Young-diagram inequalities for an SU(3) strip with four sites, one triangle and one pentagon per cell

For each n ∈ ℤ, the sites aₙ, bₙ, cₙ and dₙ have three states (colours), P swaps two sites, and

H = Σₙ [2 [P(aₙ, bₙ) + P(dₙ, aₙ₊₁)] + P(aₙ, cₙ) + P(cₙ, aₙ₊₁) + P(bₙ, dₙ) + P(cₙ, cₙ₊₁)].

Bound the ground-state energy per cell, e, in exact rationals.

Bounds and percentage ranges are rounded outwards (lower ends down, upper ends up), but values after ≈ are rounded to the nearest. The gap and percentages come from the printed bounds.

Averaged over n, let x = ⟨P(aₙ, bₙ) + P(dₙ, aₙ₊₁)⟩/2, y = ⟨P(aₙ, cₙ) + P(cₙ, aₙ₊₁)⟩/2, z = ⟨P(bₙ, dₙ)⟩ and u = ⟨P(cₙ, cₙ₊₁)⟩, so that e = 4x + 2y + z + u. A block here is two groups of sites, with one coupling inside each and one between them. The sum P(A) of all swaps in a group equals Σ(column − row) over the boxes of its Young diagram, which has at most three rows and is written by row lengths. The swaps across are P(A; B) = P(A ∪ B) − P(A) − P(B), and α⊗β → γ gives the diagrams of A, B and A ∪ B. A block's lowest level, averaged over its images under the lattice's symmetries, is a linear inequality on the means, and a linear program combines these.

Single bonds give x ≥ −1, y ≥ −1, z ≥ −1 and u ≥ −1, so e ≥ −4 − 2 − 1 − 1 = −8. Such blocks of three gain nothing in x, y, z and u alone.

Blocks of four sites:
- P(c₁, d₁, b₂; a₂) is least for [21]⊗[1] → [211], at −2 − 0 = −2, so 2x + y ≥ −2 (the last optimum had −3).
- P(c₁, a₂, c₃; c₂) is least for [21]⊗[1] → [211], at −2 − 0 = −2, so y + 2u ≥ −2 (was −3).
Then e = x + (3/2)(2x + y) + (1/2)(y + 2u) + z ≥ −1 − 3 − 1 − 1 = −6. An optimal point is x = −1, y = 0, z = −1, u = −1. Such blocks of five or six gain nothing in x, y, z and u alone.

Bring in the uncoupled p = ⟨P(dₙ, bₙ₊₁)⟩, which must cancel in the end:
- P(c₁, d₁, b₂, c₂; a₂) is least for [22]⊗[1] → [221], at −2 − 0 = −2, tied with [31]⊗[1] → [311], so x + y ≥ −1.
- P(b₁, a₂, b₂; d₁) is least for [21]⊗[1] → [211], at −2 − 0 = −2, so x + z + p ≥ −2.
- 2P(d₁, b₂; a₂) − P(d₁, b₂) is least for [11]⊗[1] → [111], at 2(−3 + 1) − (−1) = −3, tied with [2]⊗[1] → [21], so 4x − p ≥ −3.
- P(c₁, a₂, a₃, c₃; c₂) is least for [22]⊗[1] → [221], at −2 − 0 = −2, tied with [31]⊗[1] → [311], so y + u ≥ −1.
Then e = (x + y) + (3/5)(x + z + p) + (3/5)(4x − p) + (y + u) + (2/5)z ≥ −1 − 6/5 − 9/5 − 1 − 2/5 = −27/5 = −5.4. An optimal point is x = −4/5, y = −1/5, z = −1, u = −4/5, p = −1/5.

Bring in the uncoupled q = ⟨P(aₙ, dₙ) + P(bₙ, aₙ₊₁)⟩/2, which must cancel in the end:
- P(b₁, b₂; d₁, a₂) is least for [11]⊗[2] → [211], at −2 + 1 − 1 = −2, tied with [2]⊗[11] → [211] and [2]⊗[2] → [22], so x + z + p + q ≥ −2.
- 2P(a₁, d₁; b₁) − P(a₁, d₁) is least for [11]⊗[1] → [111], at 2(−3 + 1) − (−1) = −3, tied with [2]⊗[1] → [21], so 2x + 2z − q ≥ −3.
Then e = (x + y) + (1/4)(x + z + p) + (1/4)(x + z + p + q) + (1/4)(2x + 2z − q) + (1/2)(4x − p) + (y + u) ≥ −1 − 1/2 − 1/2 − 3/4 − 3/2 − 1 = −21/4 = −5.25. An optimal point is x = −7/8, y = −1/8, z = −5/8, u = −7/8, p = −1/2, q = 0.

All two-group blocks of up to six among nine consecutive sites (ordered a₁, b₁, c₁, d₁, a₂, …), with 20 unknowns, give e ≥ −5.1940 from 12 inequalities, a separate certificate that is not printed. The uncoupled p and q were picked with hindsight, by trying subsets of the means in this program's certificate.

From above, take products of antisymmetrized blocks. A swap is −1 inside one, and between blocks its mean is the chance of equal colours. Periods of 1, 2 and 3 cells were searched.
- Single sites, repeated every two cells: give colour 1 to a₁, a₂, colour 2 to b₁, c₁, b₂ and colour 3 to d₁, c₂, d₂. Then x = 0, y = 0, z = 0 and u = 0, so e ≤ 0.
- Pairs, repeated every two cells: antisymmetrize a₁b₁ in colours {1, 2}, c₁c₂ in colours {1, 3} and a₂b₂ in colours {1, 2}; give colour 3 to d₁, d₂. Then x = (−2×1 + 2×0)/4 = −1/2, y = 1/4, z = 0 and u = (−1 + 1/2)/2 = −1/4, so e ≤ −7/4 = −1.75.
- Up to three sites, repeated every three cells: antisymmetrize c₁c₂c₃ in a singlet, d₁a₂b₂ in a singlet, d₂a₃b₃ in a singlet and d₃a₄b₄ in a singlet. Then x = −1, y = 1/3, z = 1/3 and u = (−2×1 + 1/3)/3 = −5/9, so e ≤ −32/9 ≈ −3.5556.

Numerically, weighted clusters of 9 sites certify e ≥ −4.524 (0.3 s for the best cluster tried), and a matrix-product state of bond dimension 32 certifies e ≤ −4.057 (3 s). The gap between the rational bounds −5.1940 (from all two-group blocks) and −32/9 is 1.64, about 24% of the best upper bound's depth below the infinite-temperature energy of 8/3. By the numerical bounds, the rational lower bound's own error is 40 to 70% of that gap.

The matrix-product state has x = −0.887, y = 0.096, z = −0.096, u = −0.607, p = −0.795 and q = 0.371 (uncertified). Its excess over −21/4, which includes its own error, is the sum of each inequality's slack times its multiplier:

inequality | slack | multiplier | product
x + y ≥ −1 | 0.209 | 1 | 0.209
x + z + p ≥ −2 | 0.222 | 1/4 | 0.056
x + z + p + q ≥ −2 | 0.593 | 1/4 | 0.148
2x + 2z − q ≥ −3 | 0.663 | 1/4 | 0.166
4x − p ≥ −3 | 0.247 | 1/2 | 0.124
y + u ≥ −1 | 0.489 | 1 | 0.489

These products, from the rounded means, add up to 1.192.

With coupling J on the y, z and u bonds, e = 4x + 2Jy + Jz + Ju. Keep to coupled pairs. Other blocks then matter too:
- 2P(c₁, c₂; a₂) − P(c₁, c₂) is least for [11]⊗[1] → [111], at 2(−3 + 1) − (−1) = −3, tied with [2]⊗[1] → [21], so 4y − u ≥ −3.

J | optimal x, y, z, u | e ≥
0 to 4 | −1, 0, −1, −1 | −4 − 2J
4 to 8 | −1/5, −4/5, −1, −1/5 | −4/5 − (14/5)J